Building a superpotential for a Cornell potential with a softened coupling for strangeonium, one function at a time

In the continuum in three dimensions, H = −2∇² + V(r), in GeV and GeV⁻¹, for two quarks of mass 0.5, with V(r) = −0.6(1 − e^(−r))/r + 0.16r. Bound the lowest level E with ℓ = 2 and with ℓ = 4 by factorizing H. Errors are relative to the kinetic energy.

Bounds are rounded outwards (lower ones down, upper ones up). Errors come from the printed numbers, unless stated otherwise.

For ℓ = 2 and any φ(r), let A = d/dr − 3/r + φ. On reduced radial functions H = 2A†A + L, where L = V + 2(φ′ + 6φ/r − φ²), so E ≥ inf L (Barta), as A†A ≥ 0. If the solution of Au = 0 has a finite norm and energy, it gives the upper bound ⟨L⟩. Maximizing inf L is a convex problem. Of 32 candidate terms, each step adds the one that does best and can be rounded and proved in interval arithmetic, with near ties going to the shorter formula. A few of the others, picked by rank, are compared with it, using unrounded and uncertified optima. The tables give each step's bounds, L at a few radii, and the time to round and prove the lower bound. Errors are measured from the middle of the node count's interval.

1. Alone, √r leaves an error of 5.8%. Using √(2 + r) instead would make it 1.7 times as large, and using r e^(−0.1r) instead would make it 1.7 times as large. With φ = 0.21√r, L = −0.6/r + 2.73/√r + 0.0718r + 0.6e^(−r)/r ≥ 1.444, tightest at r ≈ 6.3. Here u = r³ exp(−0.14r^(3/2)).
2. Adding r/√(400 + r²) removes 95% of the error. That gain would be 96% as large with r/(400 + r²), under 1% with a constant and under 1% with 1/r. With φ = 0.114√r + 0.7826r/√(400 + r²), L = −0.6/r + 1.482/√r + 0.134008r + 10.9564/√(400 + r²) − 0.3568656r^(3/2)/√(400 + r²) − 1.22492552r²/(400 + r²) + 0.6e^(−r)/r − 1.5652r²/(400 + r²)^(3/2) ≥ 1.475, tightest at r ≈ 5.0 and 10. Here u = r³ exp(−0.076r^(3/2) − 0.7826√(400 + r²)).
3. Adding r/(25 + r²) removes 88% of the error. That gain would be 69% as large with r e^(−0.2r), under 1% with 1/(5 + r) and under 1% with 1/r. With φ = 0.058√r + 1.0873r/√(400 + r²) + 0.4919r/(25 + r²), φ′ = 0.029/√r + 434.92/(400 + r²)^(3/2) − 0.4919(5 + r)(r − 5)/(25 + r²)² and L ≥ 1.47646, tightest at r ≈ 5.1 and 8.9.

A validated node count gives 1.476657699 < E < 1.476657700, with a kinetic energy near 0.559.
step | lower | error | upper | error | L(2) | L(4.4) | L(6.2) | L(8.3) | L(10) | time
1 | 1.444 | 5.8% | 1.4785 | 0.33% | 1.815 | 1.483 | 1.445 | 1.471 | 1.521 | 7 ms
2 | 1.475 | 0.30% | 1.476674 | 0.0029% | 1.5385 | 1.4756 | 1.4757 | 1.4757 | 1.4750 | 30 ms
3 | 1.47646 | 0.035% | 1.47665860 | 0.00016% | 1.47765 | 1.47653 | 1.47657 | 1.47651 | 1.47683 | 60 ms

Refitting without one term multiplies the final unrounded error by 240 (√r), 30 (r/√(400 + r²)) and 8.6 (r/(25 + r²)). At step 3 the dual optimum (uncertified), the lowest-energy distribution that these terms can't rule out, puts probabilities 0.041, 0.613 and 0.346 at r ≈ 2.50, 5.25 and 8.84. Its ⟨r⟩ ≈ 6.38 and ⟨V⟩ ≈ 0.918 compare with the true 6.37 and 0.918.

For ℓ = 4, L = V + 2(φ′ + 10φ/r − φ²).

1. Alone, √r leaves an error of 3.9%. Using √(2 + r) instead would make it 1.5 times as large, and using r/√(25 + r²) instead would make it 2.2 times as large. With φ = 0.205√r, L = −0.6/r + 4.305/√r + 0.07595r + 0.6e^(−r)/r ≥ 2.051, tightest at r ≈ 8.7. Here u = r⁵ exp(−41r^(3/2)/300).
2. Adding r/(25 + r²) removes 96% of the error. That gain would be 99.9% as large with r/√(400 + r²). With φ = 0.245√r − 1.421r/(25 + r²), L = −0.6/r + 5.145/√r + 0.03995r − 31.262/(25 + r²) + 1.39258r^(3/2)/(25 + r²) + 0.6e^(−r)/r + 1.645518r²/(25 + r²)² ≥ 2.0791, tightest at r ≈ 6.3 and 10. Here u = r⁵ (25 + r²)^(0.7105) exp(−49r^(3/2)/300).
3. Adding r e^(−0.0025r²) removes 21% of the error. That gain would be 377% as large with r/√(4 + r²) (which couldn't be rounded and proved). With φ = 0.255√r − 1.46r/(25 + r²) − 0.00356r e^(−0.0025r²), φ′ = 0.1275/√r + 1.46(5 + r)(r − 5)/(25 + r²)² + 0.0000178(r² − 200)e^(−0.0025r²) and L ≥ 2.07934, tightest at r ≈ 6.8 and 11.

A validated node count gives 2.0802666 < E < 2.0802667, with a kinetic energy near 0.741.
step | lower | error | upper | error | L(4) | L(6.7) | L(8.7) | L(10) | L(11) | time
1 | 2.051 | 3.9% | 2.0822 | 0.26% | 2.309 | 2.083 | 2.051 | 2.061 | 2.079 | 8 ms
2 | 2.0791 | 0.16% | 2.080279 | 0.0017% | 2.1099 | 2.0793 | 2.0796 | 2.0792 | 2.0794 | 30 ms
3 | 2.07934 | 0.13% | 2.080281 | 0.0019% | 2.1173 | 2.07935 | 2.07971 | 2.07949 | 2.07937 | 50 ms

At step 3 the dual optimum (uncertified), the lowest-energy distribution that these terms can't rule out, puts probabilities 0.5241 and 0.4759 at r ≈ 6.853 and 10.96. Its ⟨r⟩ ≈ 8.81 and ⟨V⟩ ≈ 1.34 compare with the true 8.82 and 1.34.

These factorizations alone put the excitation energy between 0.6026 and 0.6039.